Delsarte–Yudin bounds for 118 particles on the sphere S² with the exponential repulsion exp(−6r)

N = 118 classical particles lie on the unit sphere in ℝ³, and r is the chord between two. The energy E sums exp(−6r) over all 6903 pairs, and E₀ is its minimum.

Bounds are rounded outwards (lower ones down, upper ones up). Gaps come from the printed bounds, and shares of the gap are rounded so that they add up.

Write exp(−6r) as f(t), with t = x·y = 1 − r²/2. The zonal polynomials of S² are P₁ = t, P₂ = (3t² − 1)/2, P₃ = (5t³ − 3t)/2, P₄ = (35t⁴ − 30t² + 3)/8, P₅ = (63t⁵ − 70t³ + 15t)/8, P₆ = (231t⁶ − 315t⁴ + 105t² − 5)/16, P₇ = (429t⁷ − 693t⁵ + 315t³ − 35t)/16, … By the addition theorem, each structure factor S_k = 1 + (1/59) Σ_pairs P_k(t) is a sum of squares. For h = Σ c_k P_k,
E = 6962 c₀ − 59 h(1) + Σ_pairs (f − h) + 59 Σ_(k≥1) c_k S_k,
so E₀ ≥ 6962 c₀ − 59 h(1) if h ≤ f and c₁, c₂, … ≥ 0.

Where should h touch f? The uniform moments are ⟨t^j⟩ = 0, 1/3, 0, 1/5, 0, 1/7, 0, 1/9, 0, … If S₁ to S_m vanished, a particle's 117 partners would have Σ t^j = 118⟨t^j⟩ − 1 = −1, 115/3, −1, 113/5, −1, 111/7, −1, 109/9, −1, … up to j = m. Rule m, the Gauss or Radau quadrature for these sums, puts w partners at each root t of a polynomial. As f's derivatives are nonnegative, its Hermite interpolant there is an h ≤ f. Each has c_k ≥ 0, and proves E₀ ≥ 59 Σ w f. The last column is the rule's own 1 + Σ w P_(m+1)(t), which no real configuration can make negative. The table skips some m, and its entries are calculated from the unrounded t and w.
m | polynomial | t (w) | f(t) | lower bound | S_(m+1)
1 | 117t + 1 | −0.009 (117) | 0.0001991 | 1.3 | −57
2 | (t + 1)(87t − 28) | −1 (29.24), 0.322 (87.76) | 6.144×10⁻⁶, 0.0009232 | 4.7 | −63
3 | 171t² + 3t − 56 | −0.581 (58.48), 0.564 (58.52) | 2.324×10⁻⁵, 0.003677 | 12.7 | −44
4 | (t + 1)(140t² − 53t − 28) | −1 (12.99), −0.296 (59.93), 0.675 (44.08) | 6.144×10⁻⁶, 6.372×10⁻⁵, 0.007923 | 20.8 | −47
6 | (t + 1)(1855t³ − 735t² − 795t + 147) | −1 (7.3), −0.579 (38.43), 0.170 (45.37), 0.806 (25.9) | 6.144×10⁻⁶, 2.337×10⁻⁵, 0.0004386, 0.02381 | 37.6 | −38
7 | 1785t⁴ + 70t³ − 1500t² − 30t + 147 | −0.863 (20.32), −0.347 (38.09), 0.327 (38.1), 0.843 (20.49) | 9.348×10⁻⁶, 5.292×10⁻⁵, 0.0009458, 0.03483 | 44.3 | −31
13 | degree 7 | −0.950 (7.52), −0.746 (16.24), −0.415 (22.17), −0.016 (24.28), 0.384 (22.21), 0.716 (16.38), 0.926 (8.2) | 7.147×10⁻⁶, 1.352×10⁻⁵, 4.130×10⁻⁵, 0.0001931, 0.001281, 0.01084, 0.09880 | 60.30 | −21
18 | degree 10 | −1 (1.12), −0.931 (6.73), …, 0.585 (14.23), 0.797 (10.54), 0.938 (6.08) | 6.144×10⁻⁶, 7.564×10⁻⁶, …, 0.004235, 0.02178, 0.1214 | 61.866 | −7.0
19 | degree 10 | −0.977 (3.48), −0.880 (7.86), …, 0.593 (13.73), 0.799 (10.32), 0.938 (6.03) | 6.585×10⁻⁶, 8.847×10⁻⁶, …, 0.004471, 0.02224, 0.1218 | 61.883 | 3.8
At m = 20, the rule has a root outside (−1, 1). Rule 19 has S₂₁ = 23, S₂₂ = −3.1, S₂₃ = −9.1, S₂₄ = 2.3, S₂₅ = −2.0.

For an explicit h of degree 6, round the nodes to −1, −0.6, −0.6, 0.2, 0.2, 0.8, 0.8 (doubled where h is tangent). Calculated unrounded and shown to 5 decimals, f's divided differences are
order 0: 0.00001, 0.00002, 0.00002, 0.00051, 0.00051, 0.02249, 0.02249
order 1: 0.00004, 0.00007, 0.0006, 0.0024, 0.03664, 0.21335
order 2: 0.00008, 0.00066, 0.00224, 0.05707, 0.29452
order 3: 0.00048, 0.00197, 0.03916, 0.39575
order 4: 0.00124, 0.02656, 0.25471
order 5: 0.01407, 0.16296
order 6: 0.08272
h = 0.00001 + 0.00004(t + 1) + 0.00008(t + 1)(t + 0.6) + 0.00048(t + 1)(t + 0.6)² + 0.00124(t + 1)(t + 0.6)²(t − 0.2) + 0.01407(t + 1)(t + 0.6)²(t − 0.2)² + 0.08272(t + 1)(t + 0.6)²(t − 0.2)²(t − 0.8)
= −0.00057 + 0.00643t + 0.00496t² − 0.04911t³ − 0.033t⁴ + 0.09679t⁵ + 0.08272t⁶
= 0.0063 + 0.01844 P₁ + 0.02384 P₂ + 0.02337 P₃ + 0.01824 P₄ + 0.01229 P₅ + 0.00573 P₆.
Here f − h = (t + 1)(t + 0.6)²(t − 0.2)²(t − 0.8)² f⁽⁷⁾(ξ)/5040 ≥ 0, h(1) = 0.1082 and E₀ ≥ 37.

Rule 19 violates S₂₂ ≥ 0. Linear programs go further, with h ≤ f proved in interval arithmetic.
degree | k > 19 held at S_k ≈ 0 | nearest shells t (w) with w ≥ 0.01, uncertified | lower bound | next S_k ≤ −0.002 (k ≤ 48) | seconds
22 | 22 | 0.594 (13.72), 0.799 (10.32), 0.938 (6.03) | 61.883 | S₂₃ = −12 | 0.1
23 | 22, 23 | 0.596 (13.56), 0.799 (10.27), 0.938 (6.03) | 61.886 | S₂₄ = −9.7 | 0.2
24 | 22, 23, 24 | 0.598 (13.34), 0.8 (10.22), 0.939 (6.02) | 61.888 | S₂₅ = −14 | 0.1
25 | 22, 23, 24, 25 | 0.604 (12.73), 0.801 (10.12), 0.939 (6.01) | 61.892 | S₂₆ = −13 | 0.1
48 | 22, 23, 24, 25, 26, 27, 28, 29, 30, 31, 32, 33, 37, 38, 39, 43, 44, 45, 46, 47, 48 | 0.765 (5.56), 0.821 (5.59), 0.939 (5.88) | 61.9180 | – | 0.3

The best of 1000 numerical descents has, numerically, the point group C2, 59 kinds of site and the Delaunay coordinations 5 (×12), 6 (×106), with t from −1 to 0.949. Its verified energy gives 61.9180 ≤ E₀ ≤ 62.0164. Random positions average 95.87, so the correlation energy (the amount that the upper bound saves) is 33.85. Relative to the correlation energy, the gap is 179% at degree 1, 169% at 2, 146% at 3, 122% at 4, 72% at 6, 52% at 7, 5.1% at 13, 0.44% at 18, 0.39% at 19, 0.39% at 22, 0.39% at 23, 0.38% at 24, 0.37% at 25 and 0.29% at 48.

Of the remaining gap of 0.0984, Σ (f − h) supplies 37.9% (all shares are uncertified, and from unrounded values). Here the trial's pairs are assigned to the relaxed optimum's nearest shell in t, for the first 7 of 21:
r | partners, relaxed | partners, trial | share of gap
0.349 | 5.88 | 5.9 | 34.4%
0.598 | 5.59 | 5.68 | 2.7%
0.686 | 5.56 | 5.68 | 0.4%
0.894 | 10.1 | 9.63 | 0.2%
0.993 | 4.66 | 4.75 | under 0.1%
1.082 | 1.49 | 3.1 | under 0.1%
1.170 | 12.1 | 9.47 | under 0.1%
The S_k supply 62.1%, with 24.3% from those that the next table leaves out. Forbidding P_k at degree 48 adds the last column to the relative gap. A 0 means zero within the solvers' tolerance.
k | c_k | relaxed S_k | trial S_k | share of gap | loss
1 | 0.0338 | 0 | 1.8×10⁻¹⁰ | under 0.1% | 182%
2 | 0.0473 | 0 | 2.4×10⁻⁵ | 0.1% | 174%
15 | 0.00235 | 0 | 0.046 | 6.5% | 2.3%
16 | 0.00134 | 0 | 0.086 | 6.9% | 1.3%
17 | 0.000677 | 0 | 0.058 | 2.4% | 0.61%
18 | 0.000281 | 0 | 0.30 | 5.0% | 0.16%
19 | 7.46×10⁻⁵ | 0 | 3.2 | 14.4% | 0.016%
20 | 0 | 14 | 9.2 | 0% | 0
21 | 0 | 3.1 | 1.8 | 0% | 0
22 | 3.91×10⁻⁵ | 0 | 1.1 | 2.5% | 0.036%

No slack term can exceed the gap, so a ground state has every r ≥ 0.13 (by interval bounds on the last f − h; the trial's least is 0.320) and S₁ ≤ 0.0984/(59c₁) ≤ 0.050, or |Σx| ≤ 2.5.